Barta bounds for the 3dδ level of ArH¹⁸⁺ at R = 1.2

An electron in ℝ³ has H = −½Δ − 18/r_A − 1/r_B in atomic units, with A and B fixed 1.2 apart. With ξ = (r_A+r_B)/1.2 and η = (r_B−r_A)/1.2, 3dδ is ρ²e^(2iφ)f(ξ)g(η), in cylindrical ρ and φ, where f has no node and g has no node. We enclose its energy E without any integral.

Bounds are rounded outwards (lower ones down, upper ones up). Gaps come from the printed bounds.

The atomic ψ = ρ²e^(2iφ)exp(−6r_A) has Hψ/ψ = −18 − 1/r_B, which has no floor. With both cusps, ρ²e^(2iφ)exp(−6r_A − (1/3)r_B) has Hψ/ψ = −325/18 − 2cos θ, where AB subtends θ at the electron, so −361/18 ≤ E ≤ −289/18.

For E = −(25/18)p², 2r_Ar_B(H−E) acts on fg as the sum of
X = −(ξ²−1)∂² − 6ξ∂ + p²(ξ²−1) − 22.8ξ and Y = −(1−η²)∂² + 6η∂ + p²(1−η²) − 20.4η.
X's lowest eigenvalue α and Y's lowest β grow with p and cancel at 3dδ, so α + β ≥ 0 at some p proves E ≥ −(25/18)p². By Barta's inequality they lie within the ranges of Xf/f and Yg/g for positive trial functions.

From below, take p = 3.69, t = (ξ−1)/(ξ+1) in [0,1), and f = (ξ+1)^(0.09) e^(−3.69ξ)h(t). Then Xf/f has the term (7.38×3.09 − 22.8)ξ ≥ 0.0042, and the rest is −0.9342 − 0.1881t − [t(1−t)²h″ + (3 − 16.58t − 1.18t²)h′]/h. Put h = exp(∫v dt) with v = 0.01. That makes the rest
−0.9642 − 0.0224t + 0.012t² − 0.0001t³,
whose turning and end values are −0.9642 at t = 0, −0.9747 at 0.94 and −0.9747 at 1. Adding the ξ term's 0.0042, α ≥ −0.971.
Put g = exp(∫v dη) with v = 3.42 + 0.2η. Then Yg/g = 13.6161 − 20.4η − 13.6161η² − (1−η²)(11.8964 + 1.368η + 0.04η²) + 6η(3.42 + 0.2η)
= 1.7197 − 1.248η − 0.5597η² + 1.368η³ + 0.04η⁴,
whose turning and end values are 1.0800 at η = −1, 2.0455 at −0.43, 1.0506 at 0.69 and 1.3200 at 1. So β ≥ 1.050, α + β ≥ 0.079, and E ≥ −(25/18)(3.69)² ≥ −18.92. Here and below, coefficients are shown rounded, but each step and value uses the exact ones.

From above, take p = 3.67, and f = (ξ+1)^(0.1) e^(−3.67ξ)h(t). Then Xf/f has the term (7.34×3.1 − 22.8)ξ ≤ −0.046, and the rest is −1.034 − 0.21t − [t(1−t)²h″ + (3 − 16.48t − 1.2t²)h′]/h. Put h = exp(∫v dt) with v = 0.01. That makes the rest
−1.064 − 0.0453t + 0.0122t² − 0.0001t³,
which runs from −1.0640 at t = 0 to −1.0972 at 1. Adding the ξ term's −0.046, α ≤ −1.110.
Put g = exp(∫v dη) with v = 3.53 + 0.05η. Then Yg/g = 13.4689 − 20.4η − 13.4689η² − (1−η²)(12.5109 + 0.353η + 0.0025η²) + 6η(3.53 + 0.05η)
= 0.958 + 0.427η − 0.6605η² + 0.353η³ + 0.0025η⁴,
which runs from −0.4800 at η = −1 to 1.0800 at 1. So β ≤ 1.080, α + β ≤ −0.03, and E ≤ −(25/18)(3.67)² ≤ −18.706.

At p = 3.69, α's floor −0.971 becomes −1.12 without the coefficient 0.01. At p = 3.69, β's floor 1.050 becomes −19.20 without the coefficient 3.42 and −0.12 without the coefficient 0.2. Without (ξ+1)^(0.09), Xf/f would fall like −0.66ξ and give no bound.

Tuning p and the polynomials in the two exponents, of the listed degrees in t and η, gives these bounds on E. It starts from a fit to the finite-difference results below. The slack is how far the floors lie under α and β at the true p.
degrees | lower | upper | gap/(−E) | slack under α, β | time
0, 0 | −60.0 | −4.9 | 293% | 0.2, 21 | 4 ms
0, 1 | −20.1 | −18.7 | 7.5% | 0.2, 1 | 30 ms
1, 2 | −18.838 | −18.769 | 0.37% | 0.0001, 0.08 | 60 ms
1, 3 | −18.787 | −18.773 | 0.075% | 0.0001, 0.01 | 70 ms
2, 4 | −18.7768 | −18.7755 | 0.0069% | 2×10⁻⁶, 0.001 | 0.1 s
3, 6 | −18.775767 | −18.775734 | 0.00018% | <10⁻⁶, 3×10⁻⁵ | 0.1 s

Finite differences, uncertified, give E ≈ −18.7757 and α = −β ≈ −1.079. At degree 2, the best Yg/g touches its floor at −1.00 (weight 0.05) and 0.68 (weight 0.95), the weights being the Lagrange multipliers of the search for the highest floor. As a distribution these have ⟨η⟩ = 0.60 and ⟨η²⟩ = 0.49, against the true 0.64 and 0.46.